First hole band in a continuum model of twisted bilayer MoSe₂ at 3°

Take a moiré period of 6.3 nm and a mass of 0.6 mₑ, rounded so that a wave p = (h, j), in reciprocal vectors 60° apart, costs 84|p|² = 84(h² + hj + j²) meV. Summing over g = (1, 0), (−1, 1), (0, −1), and with illustrative couplings, one valley's holes see −16 Σ cos(g·r + 145°) in layer 1 and −16 Σ cos(g·r − 145°) in layer 2. Tunnelling out of layer 2 multiplies by −13 Σ exp(iq·r), over q = (−1/3, −1/3), (2/3, −1/3), (−1/3, 2/3). Bloch vector k has p = k + G + K in layer 1 and k + G − K in layer 2, with K = (1/3, 1/3). G is any reciprocal vector. With bands E₁(k) ≤ E₂(k) ≤ …, bound the first one's width W and the gap Δ = min E₂ − max E₁, and test whether the band is topological.

Bounds not marked as approximate are rounded outwards (lower ones down, upper ones up), scaled squared distances up and margins down. Percentages and bounds on W and Δ come from the printed numbers.

The potential is at least −43.6 and the tunnelling at most 39 in norm, so H ≥ 84|p|² − 82.6. Using that on the waves beyond a cutoff, in the Schur complement, gives a lower matrix to set against Ritz's. At Γ and ±K, combine each wave with its turns by 120°, which takes (1, 0) to (−1, 1), and by 240°, weighted by 1, ωᵐ and ω²ᵐ, with ω = exp(2πi/3). H conserves this rotation index m, and the waves with |p|² ≤ 1/3 give these small matrices:

k | m | layer: diagonal entry | size of coupling | lowest level ≤ | with more waves
Γ | 0 | 1: 28 − 16 cos 145° ≈ 41.11; 2: 28 − 16 cos 145° ≈ 41.11 | 26 | 15.2 | [14.3, 14.4]
Γ | 1 | 1: 28 − 16 cos 265° ≈ 29.39; 2: 28 − 16 cos 265° ≈ 29.39 | 13 | 16.4 | [13.5, 13.6]
Γ | 2 | 1: 28 − 16 cos 25° ≈ 13.50; 2: 28 − 16 cos 25° ≈ 13.50 | 13 | 0.5 | [−0.3, −0.2]
K | 0 | 1: 28 − 16 cos 145° ≈ 41.11; 2: 0 | 13√3 | −9.9 | [−12.5, −12.4]
K | 1 | 1: 28 − 16 cos 25° ≈ 13.50 | – | 13.5 | [7.2, 7.3]
K | 2 | 1: 28 − 16 cos 265° ≈ 29.39 | – | 29.4 | [22.9, 23.0]

Inversion with the layers swapped gives −K the levels of K, with the same m. In the whole zone |k| ≤ 1/√3, and one lower matrix serves for all levels below 15 if the omitted waves lie higher:

waves | omitted waves at least | upper − lower for E₁ and E₂ at the corners
24 | 84(√(13/3) − 1/√3)² − 82.6 ≈ 107 | up to about 0.39
42 | 84(√(19/3) − 1/√3)² − 82.6 ≈ 233 | up to about 0.010

The symmetry k → −k, the rotations and a mirror with complex conjugation leave 1/12 of the zone, a triangle with corners Γ = (0, 0), M = (1/2, 0) and K = (1/3, 1/3). Cut it into cells, and let μ ≤ E₁ be the lower matrix's least eigenvalue. For any point c, μ − 84|k − c|² is concave in k, so its least value at the corners bounds the whole cell. With rounded entries, four triangles give E₁ ≥ −12.8:

corners | μ there | c | 84 × squared distance to c | least difference
Γ, M, (1/6, 1/6) | −0.3, −10.2, −7.6 | (0.37, 0) | 11.5, 1.5, 3.0 | −11.8
(1/6, 1/6), (1/3, 1/12), K | −7.6, −9.5, −12.5 | (0.33, 0.28) | 4.9, 3.2, 0.3 | −12.8
(1/3, 1/12), (5/12, 1/6), K | −9.5, −11.5, −12.5 | (0.33, 0.28) | 3.2, 0.9, 0.3 | −12.8
(1/3, 1/12), M, (5/12, 1/6) | −9.5, −10.2, −11.5 | (0.43, 0.15) | 1.7, 1.5, 0.1 | −11.7

From above, freeze each cell's lowest state at its centre. Its energy is convex in k, so the corners prove E₁ ≤ 2.8:

corners | frozen state's energy there
Γ, (1/4, 0), (1/12, 1/12) | 2.8, −4.1, −2.2
(1/12, 1/12), (1/4, 0), (1/6, 1/6) | −2.0, −5.0, −6.9
(1/6, 1/6), M, K | −6.7, −7.7, −11.2
(1/4, 0), M, (1/6, 1/6) | −5.4, −9.2, −6.0

E₂ is bounded from below like E₁, after adding to the lower matrix a large multiple of the projector on the centre's lowest state, which has rank one. Conversely, E₁ ≤ −12.4001 at K, E₁ ≥ −0.2063 at Γ and E₂ ≤ 1.7455 at M, so Δ ≤ 1.9518 and W ≥ 12.1938. The slack is the distance to that, as a share of it. Now bisect the worst cell repeatedly, each half keeping its parent's bound if that is better. Here the corner values and distances aren't rounded.

triangles, at most | min E₁ ≥ | max E₁ ≤ | min E₂ ≥ | W ≤ | slack | time
4 | −12.7 | 2.8 | 0.1 | 15.5 | 27% | 75 ms
16 | −12.4047 | −0.2049 | 1.7087 | 12.1998 | 0.049% | 0.3 s
64 | −12.4047 | −0.2049 | 1.7403 | 12.1998 | 0.049% | 0.9 s

So 12.1938 ≤ W ≤ 12.1998 and 1.9452 ≤ Δ ≤ 1.9518 meV. The band is isolated, with Δ/W ≥ 0.15, and has m = 2, 0 and 0 at Γ, K and −K. Up to sign, their sum is the Chern number modulo 3, so it isn't zero.

As the tunnelling varies from its 13 meV, these are the lowest state's m and the least margin by which it lies below the next:

tunnelling | Γ | K | −K
2 | 2, by 2.7 | 0, by 15 | 0, by 15
5 | 2, by 6.9 | 0, by 16 | 0, by 16
12 | 2, by 14 | 0, by 19 | 0, by 19
30 | 0, by 2.7 | 0, by 31 | 0, by 31

So bands 1 and 2 touch at Γ between 12 and 30.